A one-dimensional mixture of three Bose gases and one Fermi gas with contact repulsion

Spinless particles fill an infinite line, with ħ = 1, total density 1 and pair potentials λc δ(x − x′). We bound the ground-state energy per particle, E, at λ = 0.02, 0.1, 0.5 and 10.

Species | Density | Mass | c with A | c with B | c with C | c with D
A (boson) | 0.1 | 1 | 5 | 2 | 1 | 2
B (boson) | 0.1 | 5 | 2 | 2 | 2 | 0
C (boson) | 0.6 | 4 | 1 | 2 | 4 | 3
D (fermion) | 0.2 | 5 | 2 | 0 | 3 | –

Bounds on E and e(γ) are rounded outwards (lower ones down, upper ones up). Gaps come from the printed numbers.

A Lieb–Liniger gas of density n, inverse mass μ and coupling g has the energy density μn³e(γ)/2, with γ = g/(μn). Here e rises from γ at weak coupling to π²/3, and is enclosed from its integral equation, at the unrounded γ. The lowest state of any symmetry is bosonic, so this is a lower bound for any set of species that share μ and g. Split H into such pieces, where the μ's of those that hold a species add to at most its 1/mass, and the g's of those that hold a pair to at most its λc. The pieces' energies add to a lower bound. Like fermions never meet, so their coupling counts as ∞.

λ | Piece | n | μ | g | γ | e(γ) ≥ | Energy
0.02 | ABC | 0.8 | 0.046 | 0.0077 | 0.209 | 0.17144 | 0.002019
0.02 | ACD | 0.9 | 0.033 | 0.0123 | 0.414 | 0.31204 | 0.003753
0.02 | AB | 0.2 | 0.091 | 0.02 | 1.10 | 0.68663 | 0.000250
0.02 | AD | 0.3 | 0.017 | 0.0277 | 5.43 | 1.8370 | 0.000422
0.02 | BC | 0.7 | 0.063 | 0.0123 | 0.279 | 0.22140 | 0.002392
0.02 | CD | 0.8 | 0.108 | 0.0477 | 0.552 | 0.39750 | 0.010990
0.02 | A | 0.1 | 0.813 | 0.0323 | 0.397 | 0.30115 | 0.000122
0.02 | D | 0.2 | 0.042 | ∞ | ∞ | 3.2898 | 0.000553
So E ≥ 0.0205. Unused coupling: AB 0.0123, BC 0.02.
0.1 | ACD | 0.9 | 0.072 | 0.1 | 1.54 | 0.87975 | 0.02309
0.1 | AB | 0.2 | 0.14 | 0.1 | 3.57 | 1.4917 | 0.00084
0.1 | AD | 0.3 | 0.011 | 0.063 | 19.1 | 2.7014 | 0.00040
0.1 | BC | 0.7 | 0.06 | 0.1 | 2.38 | 1.1753 | 0.01209
0.1 | CD | 0.8 | 0.116 | 0.2 | 2.16 | 1.1029 | 0.03275
0.1 | A | 0.1 | 0.777 | 0.237 | 3.05 | 1.3651 | 0.00053
0.1 | D | 0.2 | 0.001 | ∞ | ∞ | 3.2898 | 0.00001
So E ≥ 0.0697. Unused coupling: AB 0.1, AD 0.037, BC 0.1.
0.5 | ACD | 0.9 | 0.085 | 0.5 | 6.54 | 1.987 | 0.0616
0.5 | AB | 0.2 | 0.15 | 0.5 | 16.7 | 2.630 | 0.0016
0.5 | BC | 0.7 | 0.05 | 0.5 | 14.3 | 2.543 | 0.0218
0.5 | CD | 0.8 | 0.115 | 1 | 10.9 | 2.368 | 0.0697
0.5 | A | 0.1 | 0.765 | 1.5 | 19.6 | 2.714 | 0.0010
So E ≥ 0.155. Unused coupling: AB 0.5, AD 0.5, BC 0.5.
10 | ABC | 0.8 | 0.05 | 1.7 | 42.5 | 3.001 | 0.0384
10 | ACD | 0.9 | 0.2 | 8.3 | 46.1 | 3.022 | 0.2203
10 | AB | 0.2 | 0.15 | 18.3 | 610 | 3.268 | 0.0020
10 | A | 0.1 | 0.6 | 21.7 | 362 | 3.253 | 0.0010
So E ≥ 0.261. Unused coupling: AD 11.7, BC 18.3, CC 30, CD 21.7.

From above, a group of species shares one Lieb–Liniger wavefunction, with μ averaged over its particles and g over its pairs. Groups that overlap are independent, and add the mean field λc n n′ for each two of their species. Separate domains divide the line; n is then the density inside one, and its energy is weighted by its share.

λ | Group | Domain (share) | n | μ | g | γ | e(γ) ≤ | Energy
0.02 | A | 1 (1) | 0.1 | 1 | 0.1 | 1.00 | 0.6393 | 0.00032
0.02 | BC | 1 (1) | 0.7 | 17/70 | 17/245 | 0.408 | 0.3082 | 0.01284
0.02 | D | 1 (1) | 0.2 | 0.2 | ∞ | ∞ | 3.290 | 0.00263
Mean field adds 0.00960, so E ≤ 0.0254.
0.1 | A | 1 (0.66) | 5/33 | 1 | 0.5 | 3.30 | 1.4280 | 0.00164
0.1 | C | 1 (0.66) | 10/11 | 0.25 | 0.4 | 1.76 | 0.96383 | 0.05974
0.1 | B | 2 (0.34) | 5/17 | 0.2 | 0.2 | 3.40 | 1.4521 | 0.00126
0.1 | D | 2 (0.34) | 10/17 | 0.2 | ∞ | ∞ | 3.2899 | 0.02277
Mean field adds 0.00909, so E ≤ 0.0945.
0.5 | A | 1 (0.74) | 5/37 | 1 | 2.5 | 18.5 | 2.686 | 0.0025
0.5 | C | 1 (0.74) | 30/37 | 0.25 | 2 | 9.87 | 2.302 | 0.1135
0.5 | B | 2 (0.26) | 5/13 | 0.2 | 1 | 13.0 | 2.486 | 0.0037
0.5 | D | 2 (0.26) | 10/13 | 0.2 | ∞ | ∞ | 3.290 | 0.0389
Mean field adds 0.0405, so E ≤ 0.200.
10 | A | 1 (0.16) | 0.625 | 1 | 50 | 80.0 | 3.132 | 0.0612
10 | B | 2 (0.21) | 10/21 | 0.2 | 20 | 210 | 3.229 | 0.0073
10 | D | 2 (0.21) | 20/21 | 0.2 | ∞ | ∞ | 3.290 | 0.0597
10 | C | 3 (0.63) | 20/21 | 0.25 | 40 | 168 | 3.213 | 0.2186
So E ≤ 0.347.

Method | λ = 0.02 | λ = 0.1 | λ = 0.5 | λ = 10
E ≥, pieces of one species (0.03 s per λ) | 0.0134 | 0.0377 | 0.071 | 0.092
E ≥, pieces of up to two species (0.09 s) | 0.0193 | 0.0649 | 0.140 | 0.196
E ≥, pieces of up to three species (0.1 s) | 0.0205 | 0.0697 | 0.155 | 0.261
E ≥, pieces of up to four species (0.1 s) | 0.0205 | 0.0697 | 0.155 | 0.261
E ≤, all independent | 0.0255 | 0.0978 | 0.372 | 6.093
E ≤, one group | 0.5100 | 0.5100 | 0.510 | 0.510
E ≤, all apart | 0.0498 | 0.1369 | 0.297 | 0.447
E ≤, best grouping | 0.0254 | 0.0945 | 0.200 | 0.347
best gap/upper bound | 19% | 26% | 23% | 25%